8 + 4 unequal charges on the sphere S² with the Yukawa repulsion exp(−2r)/r

12 classical particles lie on the unit sphere in ℝ³: 8 of kind A with charge q = 1 and 4 of kind B with charge q = 2. A pair at chord distance r has the energy qq′ times exp(−2r)/r. Enclose the lowest total energy E₀.

Bounds are rounded outwards (lower ones down, upper ones up). Unless stated otherwise, gaps come from the printed bounds.

Write exp(−2r)/r as f(t), with t = x·y = 1 − r²/2. The zonal polynomials of S² are P₁ = t, P₂ = (3t² − 1)/2, P₃ = (5t³ − 3t)/2, P₄ = (35t⁴ − 30t² + 3)/8, … By the addition theorem, Σ_ij z_i z_j P_k(t_ij) ≥ 0 for any weights z.

First take z = q. Then any h = Σ c_k P_k ≤ f with c₁, c₂, … ≥ 0 gives E₀ ≥ [256c₀ − 24h(1)]/2, as Σq = 16 and Σq² = 24. That is the Delsarte–Yudin problem for M = 32/3 ≈ 10.667 equal particles. If their low multipoles vanished, a particle's partners would have Σ t^j = M⟨t^j⟩ − 1, with the uniform average ⟨t^j⟩, that is −1, 2.5556, −1, 1.1333, −1, … The best h of degree m touches f at the nodes t of their Gauss or Radau rule, with weights w, and proves 12 Σ w f. The table uses the unrounded t and w.
m | t (w) | f(t) | lower bound
1 | −3/29 (9.67) | 0.03450 | 4.00
2 | −1 (2.32), 7/39 (7.35) | 0.009158, 0.06022 | 5.56
3 | −0.656 (4.39), 0.356 (5.28) | 0.01443, 0.09100 | 6.524
4 | −1 (0.74), −0.508 (4.18), 0.394 (4.74) | 0.009158, 0.01786, 0.1004 | 6.689

A single h touches f at the same t for all pairs, whatever their charges. Instead give pairs of the kinds a and b their own h_ab = c_ab + Σ G_k[a, b] P_k ≤ f. If the matrices G_k are positive semidefinite, each multipole term T_k = ½ Σ_ij q_i q_j G_k[a_i, a_j] P_k(t_ij) is nonnegative, and E is a constant plus Σ_pairs qq′(f − h_ab) + Σ T_k. A certificate of degree 4, checked in interval arithmetic, is
h_AA = 0.106257 + 0.20082 P₁ + 0.16667 P₂ + 0.09574 P₃ + 0.03279 P₄
h_AB = 0.09543 + 0.16664 P₁ + 0.12407 P₂ + 0.05918 P₃ + 0.0153 P₄
h_BB = 0.084556 + 0.13828 P₁ + 0.09236 P₂ + 0.03662 P₃ + 0.00714 P₄
The G_k pass an exact positivity test, with determinants 5.0×10⁻⁷, 2.8×10⁻⁷, 3.7×10⁻⁶, 3.1×10⁻⁸. The constant is qq′c_ab for each pair, less ½q² Σ_k G_k[a, a] for each particle:
E₀ ≥ 28 × 0.106257 + 64 × 0.09543 + 24 × 0.084556 − 4 × 0.49602 − 8 × 0.2744 = 6.93278.

Semidefinite programs give the best certificates. The middle columns are the dual optimum's nearest shell with at least 0.05 partners, as t (partners), and are uncertified.
degree | A around A | A around B | B around B | lower bound | seconds
1 | −0.041 (7) | −0.104 (8) | −0.171 (3) | 4.02 | 0.07
2 | 0.27 (5.75) | 0.177 (5.51) | 0.076 (2.68) | 5.62 | 0.1
4 | 0.551 (2.96) | 0.391 (3.99) | 0.214 (1.72) | 6.9333 | 0.2
5 | 0.546 (2.82) | 0.406 (4) | 0.227 (1.56) | 6.9595 | 0.2
9 | 0.542 (2.4) | 0.409 (4.68) | 0.252 (0.85) | 6.9664 | 0.4
16 | 0.542 (2.4) | 0.409 (4.68) | 0.252 (0.85) | 6.9664 | 0.8

The best of 800 numerical descents (point group C2v) has its nearest pairs in these ranges (up to four in a row).
pairs | t (partners) | energy of all such pairs
A around A | 0.57 to 0.48 (3.75), −0.15 (0.25), −0.27 to −0.28 (2), −0.45 (0.5) | 2.55445
A around B | 0.46 to 0.4 (2.5), −0.32 to −0.37 (1.5), −0.51 to −0.52 (2), −0.66 (1) | 2.88707
B around B | 0.29 (2), 0.22 (0.5), −0.73 (0.5) | 1.54896
So 6.9664 ≤ E₀ ≤ 6.9905. Relative to the upper bound, the gap is 4.3% with a single h of degree 4, and with matrices 42% at degree 1, 20% at 2, 0.82% at 4, 0.44% at 5, 0.34% at 9 and 0.34% at 16.

From unrounded values, the last gap comes from f − h on AA pairs (21%), f − h on AB pairs (20%), T₁ (14%), T₇ (9%) and other terms, each no larger (36% in all). In the degree-16 certificate, the top eigenvectors of G₁, G₂, …, times the charges, weight a B 1.62, 1.43, 1.15, 0.74, 0.03 times as much as an A, against the charge ratio 2.